Extinction rate of a population with double branching, pair annihilation and pair reproduction

Each site of an infinite chain is empty (0) or holds a particle (1). Strings of adjacent sites change as follows:
1 → 0 at rate 1
010 → 111 at rate 0.25
11 → 00 at rate 0.5
110 → 111 and 011 → 111 at rate 0.5 each
Bound the gap α above the empty state: the supremum of the rates at which the mean particle number decays exponentially from every finite start.

Bounds are rounded outwards (lower ones down, upper ones up). Percentages come from the printed bounds.

Let [w] count the occurrences of a pattern w, with * for any site, and let a prime denote the expected rate of change. Empty sites can be eliminated, as in [10] = [1] − [11]. Then
[1]′ = −0.5[1] − [11] − 0.5[111]
[11]′ = 0.5[1] − 2.5[11] + 0.5[1*1] − 2[111] + 0.25[1*11] + 0.25[11*1] − 0.5[1111]
[1*1]′ = 0.25[1] + 0.5[11] − 2[1*1] − 1.75[111] + 0.5[1**1] − 0.75[1*11] − 0.75[11*1] + 0.25[1**11] − 0.25[1*111] + 0.25[11**1] − 0.25[111*1]
[111]′ = 0.25[1] + 0.5[11] + 0.5[1*1] − 5.25[111] + 0.5[1*11] + 0.5[11*1] − 2[1111] + 0.5[11*11] − 0.5[11111]

Lower bounds. These equations need not close. It is enough to find a combination F, at least a multiple of the particle number, with F′ ≤ −γF in every finite configuration; then α ≥ γ.
- F = [1] has F′ = −0.5[1] − [11] − 0.5[111]. On the configurations 1, 11, 101, 111, 1001, 1011, 1101, 1111, −F′/F is 0.50, 1.00, 0.50, 1.33, 0.50, 0.83, 0.83, 1.50. In general −F′ − 0.5F = [11] + 0.5[111] ≥ 0, so α ≥ 0.5.
- F = 20[1] − 9[11] = 11[1] + 9[01] has F′ = −14.5[1] + 2.5[11] − 4.5[1*1] + 8[111] − 2.25[1*11] − 2.25[11*1] + 4.5[1111]. On the configurations 1, 11, 101, 111, 1001, 1011, 1101, 1111, −F′/F is 0.73, 0.85, 0.84, 0.83, 0.73, 0.94, 0.94, 0.82. In general −F′ − 0.72F = 0.1[1] + 0.48[11] + 3.5[011] + 4.5[101] + 2.25[1011] + 2.25[1101] ≥ 0, so α ≥ 0.72.
- F = 15[1] − 8[11] − 2[1*1] + 3[111] = 8[1] + 4[01] + 2[001] + [010] has F′ = −11.25[1] + 5.5[11] + 1.5[1*1] − 3.75[111] − [1**1] + [1*11] + [11*1] − 2[1111] − 0.5[1**11] + 0.5[1*111] − 0.5[11**1] + 1.5[11*11] + 0.5[111*1] − 1.5[11111]. On the configurations 1, 11, 101, 111, 1001, 1011, 1101, 1111, −F′/F is 0.75, 0.77, 0.75, 0.83, 0.78, 0.76, 0.76, 0.89. In general −F′ − 0.75F = 2[111] + 0.5[0011] + [1001] + [1111] + 0.5[01011] + 0.5[10011] + 0.5[11001] ≥ 0, so α ≥ 0.75.

Upper bounds. Ending the process once its particles span more than 3 sites only speeds the decay. The shapes 1, 11, 101, 111 then have the generator G = [[−1.25,0,0,0.25], [2,−3.5,0,1], [2,0,−2.5,0], [1,2,1,−5]]. The vector f = (17, 21, 22, 20) has −Gf = (16.25, 19.5, 21, 19) ≤ 0.956f, so α ≤ 0.956. Widths 2, 4, 6, 9, 12 with f optimized give 1.25, 0.843, 0.783, 0.77263, 0.772128 (the last in 4 s).

An F with F′ ≥ −γF likewise gives α ≤ γ. Linear programs over the patterns up to each length, verified in integers, give:
length | α ≥ | α ≤ | seconds
1 | 0.500 | 2.00 | 0.2
2 | 0.729 | 1.12 | 0.2
3 | 0.7688 | 0.835 | 0.2
4 | 0.77140 | 0.792 | 0.2
5 | 0.772040 | 0.7789 | 0.3
6 | 0.772090 | 0.7745 | 0.7
8 | 0.772100 | 0.77241 | 13

So 0.772100 ≤ α ≤ 0.772128, a width of 0.0036% of the upper bound. Counts of single sites reach 65% of the upper bound.